Three spinless fermions on a ring with two barriers

Three spinless fermions (ħ = m = 1) move in the continuum on a ring of circumference 6, with −3 ≤ x ≤ 3, in the potential v(x) = χ[−2, −1] + 2χ[1, 2], where χ is 1 on its interval and 0 elsewhere. They have the Gaussian repulsion w(r) = 2 exp(−r²) along the chord r = (6/π)|sin(πΔx/6)|. E is the lowest level without flux. What does a flux Φ of half a quantum do?

Bounds, including those on w and one-particle levels, are rounded outwards (lower ones down, upper ones up). Tabulated gaps come from the printed numbers.

The lowest one-particle levels are:
Φ | orbital | free wavenumber | energy to first order in v | certified at least
0 | 1 | 0 | 0 + 0.500 | 0.337
0 | 2, 3 | ±(1/3)π | 0.548 + 0.500 ± 0.413 | 0.621, 1.339
0 | 4, 5 | ±(2/3)π | 2.193 + 0.500 ± 0.207 | 2.452, 3.013
0 | 6, 7 | ±π | 4.935 + 0.500 ± 0 | 5.403, 5.534
½ | 1, 2 | ±(1/6)π | 0.137 + 0.500 ± 0.159 | 0.396, 0.505
½ | 3, 4 | ±(1/2)π | 1.234 + 0.500 ± 0.106 | 1.642, 1.904
Dropping w gives E ≥ 0.337 + 0.621 + 1.339 = 2.297, and w ≥ w(6/π) ≥ 0.052 for each of three pairs raises that to 2.453.

A preliminary trial state gives E ≤ 3.2. Bazley's inequality w ≥ P[P(w + c)⁻¹P]⁻¹P − c holds for any projection P and shift c > 0. If P keeps the orbital products with energy under the cutoff 3.2 + 3c, all others stay at or above 3.2, and a finite matrix gives the bound. Projected singly, the pairs in the orbitals (1,2,3), even or odd under exchange, would trade means for harmonic means:
pair | number | ⟨w⟩ | 1/⟨1/(w + 0.2)⟩ − 0.2
(1,2) odd | 1 | 0.705 − 0.548 ≈ 0.157 | 0.108
(1,3) odd | 1 | 0.625 − 0.313 ≈ 0.312 | 0.173
(2,3) odd | 1 | 0.594 − 0.122 ≈ 0.472 | 0.287
First order is about 2.297 + 0.157 + 0.312 + 0.472 ≈ 3.238. The cutoff 3.8 keeps two states and gives 2.938. The best trial state's main configurations in the first eight orbitals have these uncertified weights.
orbitals | energy | in that matrix's lowest state | in the best trial state
(1,2,3) | 0.337 + 0.621 + 1.339 = 2.297 | 1.0000 | 0.9881
(1,4,5) | 0.337 + 2.452 + 3.013 = 5.802 | left out | 0.0075
(1,3,4) | 0.337 + 1.339 + 2.452 = 4.128 | left out | 0.0019
(2,3,5) | 0.621 + 1.339 + 3.013 = 4.973 | left out | 0.0007
(2,4,6) | 0.621 + 2.452 + 5.403 = 8.476 | left out | 0.0005
(2,5,7) | 0.621 + 3.013 + 5.534 = 9.168 | left out | 0.0003
(1,2,5) | 0.337 + 0.621 + 3.013 = 3.971 | left out | 0.0002
all others | – | under 0.0005 | 0.0008

Rayleigh–Ritz gives upper bounds, and gaps are relative to w's effect, 0.895.
c | cutoff | states | lower | upper | gap | time
0.2 | 3.8 | 2 | 2.93 | 3.24 | 35% | 30 ms
0.5 | 4.7 | 6 | 3.02 | 3.24 | 25% | 30 ms
1.5 | 7.7 | 16 | 3.177 | 3.202 | 2.8% | 30 ms
3 | 12.2 | 40 | 3.1913 | 3.1925 | 0.13% | 40 ms
7 | 24.2 | 147 | 3.19199 | 3.19210 | 0.012% | 50 ms
15 | 48.2 | 457 | 3.191995 | 3.192093 | 0.011% | 0.14 s
30 | 93.2 | 1327 | 3.191995 | 3.192093 | 0.011% | 1.2 s
So 3.191995 ≤ E ≤ 3.192093. Even without w, the enclosures of the orbital energies would leave a gap of 9.2×10⁻⁵. The trial state has ⟨Σw⟩ ≈ 0.852 and largest natural occupations 0.999, 0.992, 0.991, 0.008.

The same method encloses the other state.
state | bound without w | main orbitals and weight | lower | upper | minus E
lowest level at Φ = ½ | 2.543 | (1,2,3), 98% | 3.444335 | 3.444423 | [0.252242, 0.252428]
The flux raises the ground state by between 0.252242 and 0.252428.

Other repulsions give:
w | ground state at Φ = 0 | at Φ = ½ | shift
0.2 exp(−r²) | [2.39203, 2.39213] | [2.63991, 2.64000] | [0.24778, 0.24797]
0.5 exp(−r²) | [2.53045, 2.53056] | [2.77944, 2.77953] | [0.24888, 0.24908]
exp(−r²) | [2.75636, 2.75646] | [3.00682, 3.00691] | [0.25036, 0.25055]
3 exp(−r²) | [3.60887, 3.60898] | [3.86203, 3.86213] | [0.25305, 0.25326]